Consistent marginals for the spin-1 XY bond-alternating chain with a staggered field along x

Each cell n ∈ ℤ has spins aₙ and bₙ of length 1 (ħ = 1), and

H = Σₙ [aˣₙbˣₙ + 0.5 (aʸₙbʸₙ + aˣₙ) − 1.5 bˣₙaˣₙ₊₁ − 0.75 bʸₙaʸₙ₊₁ − 0.5 bˣₙ].

Bound the ground-state energy per cell, e, by requiring a cluster's density matrix to look translation invariant.

Gaps and percentages come from the printed, rounded numbers, unless stated otherwise.

On the consecutive sites a₁, b₁, a₂, b₂ (written a₁…b₂), sharing each term equally among its copies gives

K = (1/2) (aˣ₁bˣ₁ + aˣ₂bˣ₂) + (1/4) (aʸ₁bʸ₁ + aʸ₂bʸ₂ + aˣ₁ + aˣ₂) − (3/2) bˣ₁aˣ₂ − (3/4) bʸ₁aʸ₂ − (1/4) (bˣ₁ + bˣ₂),

whose translates add up to H. The lowest of the 81 levels of K is −2.57941. So e ≥ −2.5795 (bounds are verified and rounded outwards). Averaged over translations, the true state has the same reduced density matrix (marginal) on a₁b₁ and a₂b₂, and minimizing ⟨K⟩ under that condition raises the bound to −2.5663. To see what matters, each row below requires one more operator to have the same mean on all its copies in the cluster. Each was picked for its gain and simplicity, from up to 13 tried at that step.

operator | copies' means in the previous optimal density matrix | e ≥ | part of the full gain so far | lost if only this row is dropped (from unrounded values)
(aˣₙ)² | 0.992, 0.967 | −2.57581 | 28% | 6%
aˣₙbˣₙ | −0.948, −0.970 | −2.5726 | 52% | under 0.1%
(bˣₙ)² | 0.968, 0.992 | −2.5707 | 67% | 6%
(aᶻₙ)² | 0.489, 0.496 | −2.5707 | 67% | under 0.1%
(bᶻₙ)² | 0.496, 0.489 | −2.5706 | 67% | under 0.1%
aˣₙ | −0.023, −0.004 | −2.5706 | 67% | 33%
bˣₙ | −0.005, 0.033 | −2.5663 | 100% | 33%

The multipliers of these conditions add terms that cancel between translates. Rounded, they give the certificate

K′ = 0.5 aˣ₁bˣ₁ + 0.5 aˣ₂bˣ₂ + 0.25 aʸ₁bʸ₁ + 0.25 aʸ₂bʸ₂ − 1.5 bˣ₁aˣ₂ − 0.75 bʸ₁aʸ₂ + 0.05 aˣ₁ + 0.45 aˣ₂ − 0.45 bˣ₁ − 0.05 bˣ₂ + 0.4 (aˣ₁)² − 0.4 (aˣ₂)² − 0.4 (bˣ₁)² + 0.4 (bˣ₂)².

The multiplier of (aᶻₙ)² rounds to zero. The multiplier of (bᶻₙ)² rounds to zero. The lowest of the 81 levels of K′ is −2.5663. So e ≥ −2.5663.

Matrix-product states of bond dimension χ give e ≤ −2.5595 (χ = 2), −2.56017 (χ = 4) and −2.56018 (χ = 8 to 32). The best product state found has −2.50000, so the correlation energy is about 0.06018. The table's three lower bounds impose no condition, equal means for the terms of H, and equal marginals. The gap from the third to −2.56018 is given relative to the correlation energy.

best cluster tried of each length | states | no condition | terms of H | marginals | gap | time
a₁b₁a₂ | 27 | −3.075 | −2.599 | −2.597 | 61% | 0.3 s
a₁…b₂ | 81 | −2.5795 | −2.5792 | −2.5663 | 10% | 0.06 s
a₁…a₃ | 243 | −2.741 | −2.5631 | −2.56098 | 1.3% | 1 s

Hence −2.56098 ≤ e ≤ −2.56018. The lower bound comes from the marginals on a₁…a₃, by a separate certificate that is not printed. On a₁…a₃, operators outside H close 73% of the gap left at −2.5631.

uncertified mean (a selection) | optimum on 4 spins | on 5 | trial state
aˣₙbˣₙ | −0.958 | −0.966 | −0.967
aʸₙbʸₙ | −0.100 | −0.083 | −0.078
bˣₙaˣₙ₊₁ | 0.966 | 0.973 | 0.975
bʸₙaʸₙ₊₁ | 0.140 | 0.122 | 0.118
aˣₙ | −0.004 | −0.003 | −0.003
bˣₙ | 0.004 | 0.003 | 0.003
(aˣₙ)² | 0.976 | 0.981 | 0.981
(bˣₙ)² | 0.976 | 0.980 | 0.981

The optimum has entropy under 0.01 bits on a₁…b₂ but 1.24 on a₁b₁, a drop that no translation-invariant state can have. On a₁…a₃ the drop is 0.42 bits.

With coefficient g on O = −aˣₙ + bˣₙ, equal marginals within a₁…a₃ and freshly optimized trial states with χ ≤ 16 give:

g | e ≥ | e ≤ | product state | gap | ⟨O⟩ at the optimum | in the trial state
−0.25 | −2.55981 | −2.55910 | −2.50000 | 1.2% | 0.003 | 0.003
−0.5 | −2.56098 | −2.56018 | −2.50000 | 1.3% | 0.007 | 0.006
−0.75 | −2.56332 | −2.56231 | −2.50000 | 1.6% | 0.013 | 0.011
−1 | −2.5678 | −2.5662 | −2.5000 | 2.4% | 0.024 | 0.021
−1.5 | −2.661 | −2.649 | −2.536 | 11% | 1.284 | 1.384